Building Bazley's bound for ¹A₁′, ³E′ and ¹E′ in LiHe₃⁷⁺ (centred triangle, R = 1 bohr)

Two electrons move in the continuum around fixed nuclei: He(1), He(2) and He(3) form an equilateral triangle, at a distance R from Li at its centre, where R = 1. In atomic units Ĥ = h₁ + h₂ + 1/r₁₂, with h = −∇²/2 − 3/r_Li − 2/r_He(1) − 2/r_He(2) − 2/r_He(3). Energies omit the nuclear repulsion, 3·6/1 + 3·4/1.732 ≈ 24.928. The point group is D3h, with Li at (0, 0, 0), He(1) at (1.00, 0, 0), He(2) at (−0.50, 0.87, 0) and He(3) at (−0.50, −0.87, 0). In each of the sectors ¹A₁′ (totally symmetric), ³E′ (transforming like x) and ¹E′, the levels are E₀ ≤ E₁ ≤ …, with each multiplet counted once. Which configurations carry the lower bound on E₀?

Bounds are rounded outwards (lower ones down, upper ones up). Gaps and percentages come from the printed numbers.

The states of h below −2.93 are counted by the eigenvalues above 1 of its Birman–Schwinger kernel. Expanding that in 1540 Sturmians, with a bound on the rest, shows that eigenvalue number 15 is at most 0.968, so there are only 14: 4×a₁′ + 3×e′ + 2×a₂″ + e″. Gaussian orbitals |i⟩ approximate those, and 2×a₁′ + 2×e′ + e″ + a₂″ more, marked °, allow for correlation. Bounds on their residuals prove h ≥ Σ eᵢ|i⟩⟨i| − 2.93(1 − P), where P projects on all 23. These are the main ones used below, with their radius about the centre of charge, their mean inverse distance from each kind of centre (which shows where they sit) and their e:

orbital | √⟨r²⟩ | ⟨1/r_Li⟩ | ⟨1/r_He(1)⟩ | e
1a₁′ | 0.569 | 2.99 | 1.02 | −10.535
1e′ | 1.06 | 1.13 | 1.20 | −7.012
2a₁′ | 1.21 | 1.49 | 1.10 | −6.001
1a₂″ | 1.10 | 1.16 | 0.80 | −5.485
2e′ | 1.4 | 0.89 | 0.86 | −4.390
3a₁′ | 1.6 | 0.78 | 0.72 | −3.858
1e″ | 1.6 | 0.75 | 0.69 | −3.726
3e′ | 2.0 | 0.70 | 0.62 | −3.397
4a₁′ | 2.3 | 0.69 | 0.56 | −3.068
5a₁′° | 1.3 | 2.03 | 1.05 | −2.345
5e′° | 1.4 | 1.35 | 0.97 | −1.551
6a₁′° | 1.7 | 1.79 | 1.10 | −1.111

Without repulsion a configuration has its bare energy, the sum of its e. A state with an electron outside P is only known to lie above −10.535 − 2.93 = −13.465, a ceiling on every bound from these orbitals. Bazley's projection restores part of the repulsion: by Cauchy–Schwarz, 1/r₁₂ is at least the operator that is (Q r₁₂ Q)⁻¹ on a set Q of configurations and 0 elsewhere, so that replacement lowers every level. A bound is set either by an eigenvalue of the matrix inside Q or by something left outside. Q starts from the lowest configuration. Each later step adds the lowest one outside if that holds the bound down, and otherwise the one that gains most at that step. The first few give a certificate: with their bare energies D on a diagonal and a rounded matrix M ≥ Q r₁₂ Q, completing squares in D + M⁻¹ − x leaves as many negative ones as there are eigenvalues below x. That is done with the exact M⁻¹ and shown rounded, without terms under 0.0005, and rounding M and x can leave it a little below the table's row for the same configurations. The conclusions use each table's last row, and not these short certificates.

¹A₁′ has 6·7/2 (a₁′⊗a₁′) + 5·6/2 (e′⊗e′) + 3·4/2 (a₂″⊗a₂″) + 2·3/2 (e″⊗e″) = 45 configurations. From above, 128 correlated Gaussians give −19.3300, which leaves 1.7400 to recover from bare (1a₁′)².

added to Q | its bare energy | bound set by | E₀ ≥ | recovered
(1a₁′)² | −10.535 − 10.535 = −21.070 | Q's matrix | −19.687 | 79.5%
1a₁′ 2a₁′ | −10.535 − 6.001 = −16.536 | Q's matrix | −19.598 | 84.6%
1a₁′ 5a₁′° | −10.535 − 2.345 = −12.880 | Q's matrix | −19.581 | 85.6%
1a₁′ 4a₁′ | −10.535 − 3.068 = −13.603 | Q's matrix | −19.570 | 86.2%
1a₁′ 6a₁′° | −10.535 − 1.111 = −11.646 | Q's matrix | −19.553 | 87.2%
(1e′)² | −7.012 − 7.012 = −14.024 | Q's matrix | −19.544 | 87.7%
(2a₁′)² | −6.001 − 6.001 = −12.002 | Q's matrix | −19.532 | 88.4%
all 45 |  | Q's matrix | −19.453 | 92.9%

For the first three, with x = −19.585:

rows of M | rows of M⁻¹, to four decimals | diagonal of D + M⁻¹ − x
0.724  −0.257  −0.080 | 1.5176  0.3417  0.1370 | 0.0326
−0.257  1.198  −0.141 | 0.3417  0.9230  0.1272 | 3.9720
−0.080  −0.141  1.238 | 0.1370  0.1272  0.8311 | 7.5361

The quadratic form is about 7.536(v₃ + 0.018v₁ + 0.017v₂)² + 3.970(v₂ + 0.085v₁)² + 0.0011v₁². Outside Q nothing is below 1a₁′ 3a₁′ at −14.393, so E₀ ≥ −19.585, against the table's −19.581.

³E′ has 6·5 (a₁′⊗e′) + 5·4/2 (e′⊗e′) + 3·2 (a₂″⊗e″) + 2·1/2 (e″⊗e″) = 47 configurations. From above, 128 correlated Gaussians give −16.6242, which leaves 0.9228 to recover from bare 1a₁′ 1e′.

added to Q | its bare energy | bound set by | E₀ ≥ | recovered
1a₁′ 1e′ | −10.535 − 7.012 = −17.547 | Q's matrix | −16.727 | 88.9%
1e′ 2a₁′ | −7.012 − 6.001 = −13.013 | Q's matrix | −16.704 | 91.4%
1a₁′ 3e′ | −10.535 − 3.397 = −13.932 | Q's matrix | −16.690 | 92.9%
1a₁′ 5e′° | −10.535 − 1.551 = −12.086 | Q's matrix | −16.680 | 94.0%
1e′ 2e′ | −7.012 − 4.390 = −11.402 | Q's matrix | −16.675 | 94.5%
2a₁′ 3e′ | −6.001 − 3.397 = −9.398 | Q's matrix | −16.671 | 94.9%
2a₁′ 5e′° | −6.001 − 1.551 = −7.552 | Q's matrix | −16.666 | 95.5%
all 47 |  | Q's matrix | −16.646 | 97.6%

For the first three, with x = −16.691:

rows of M | rows of M⁻¹, to four decimals | diagonal of D + M⁻¹ − x
1.219  −0.254  −0.221 | 0.8633  0.1247  0.0937 | 0.0073
−0.254  1.721  0.049 | 0.1247  0.5995  −0.0009 | 4.2775
−0.221  0.049  1.970 | 0.0937  −0.0009  0.5182 | 3.2772

The quadratic form is about 4.277(v₂ + 0.029v₁)² + 3.277(v₃ + 0.029v₁)² + 0.0010v₁². Outside Q nothing is below 1a₁′ 2e′ at −14.925, so E₀ ≥ −16.691, against the table's −16.690.

¹E′ has 6·5 (a₁′⊗e′) + 5·6/2 (e′⊗e′) + 3·2 (a₂″⊗e″) + 2·3/2 (e″⊗e″) = 54 configurations. From above, 128 correlated Gaussians give −16.3971, which leaves 1.1499 to recover from bare 1a₁′ 1e′.

added to Q | its bare energy | bound set by | E₀ ≥ | recovered
1a₁′ 1e′ | −10.535 − 7.012 = −17.547 | Q's matrix | −16.581 | 84.0%
1a₁′ 3e′ | −10.535 − 3.397 = −13.932 | Q's matrix | −16.549 | 86.8%
1a₁′ 5e′° | −10.535 − 1.551 = −12.086 | Q's matrix | −16.516 | 89.7%
(1e′)² | −7.012 − 7.012 = −14.024 | Q's matrix | −16.500 | 91.1%
1e′ 2e′ | −7.012 − 4.390 = −11.402 | Q's matrix | −16.496 | 91.4%
1a₁′ 2e′ | −10.535 − 4.390 = −14.925 | Q's matrix | −16.492 | 91.7%
1a₂″ 1e″ | −5.485 − 3.726 = −9.211 | Q's matrix | −16.489 | 92.0%
all 54 |  | Q's matrix | −16.458 | 94.7%

For the first three, with x = −16.518:

rows of M | rows of M⁻¹, to four decimals | diagonal of D + M⁻¹ − x
1.036  −0.277  −0.159 | 1.0493  0.1987  0.2017 | 0.0203
−0.277  1.949  −0.479 | 0.1987  0.6018  0.2463 | 3.1878
−0.159  −0.479  1.299 | 0.2017  0.2463  0.8853 | 5.3173

The quadratic form is about 5.317(v₃ + 0.038v₁ + 0.046v₂)² + 3.176(v₂ + 0.060v₁)² + 0.0014v₁². Outside Q nothing is below 1a₁′ 2e′ at −14.925, so E₀ ≥ −16.518, against the table's −16.516.

Taking out of the full Q every configuration with an orbital of one symmetry lowers the bounds by:

orbitals | ¹A₁′ | ³E′ | ¹E′
a₁′ | 1.617 (to bare (1a₁′)²) | 0.901 (to bare 1a₁′ 1e′) | 1.089 (to bare 1a₁′ 1e′)
e′ | 0.050 | 0.901 (to bare 1a₁′ 1e′) | 1.089 (to bare 1a₁′ 1e′)
a₂″ | 0.021 | 0.003 | 0.010
e″ | 0.002 | 0.003 | 0.011

The full bounds took 14 s. In the vector that attains each (uncertified), the slack comes from the projected repulsion and from replacing h by e. Those two parts reach from the unrounded bound up to that vector's own true energy, and so need not add up to the gap to the Gaussians' upper bound. That gap is also given relative to the ionization energy (the ion's ground energy, from a separate trial function, less this level's upper bound: −10.533 + 19.330 = 8.797 for ¹A₁′, −10.533 + 16.624 = 6.091 for ³E′, −10.533 + 16.397 = 5.864 for ¹E′).

sector | leading weights | true − projected repulsion | ⟨h₁ + h₂⟩ − bare | gap
¹A₁′ | (1a₁′)² 0.985, 1a₁′ 2a₁′ 0.011, (1e′)² 0.00069 | 1.6717 − 1.5409 = 0.1308 | 0.0074 | 0.1230 (1.4%)
³E′ | 1a₁′ 1e′ 0.996, 1a₁′ 3e′ 0.0015, 1e′ 2a₁′ 0.0013 | 0.9020 − 0.8839 = 0.0181 | 0.0048 | 0.0218 (0.36%)
¹E′ | 1a₁′ 1e′ 0.990, 1a₁′ 3e′ 0.0044, (1e′)² 0.0020 | 1.1143 − 1.0496 = 0.0647 | 0.0064 | 0.0609 (1.0%)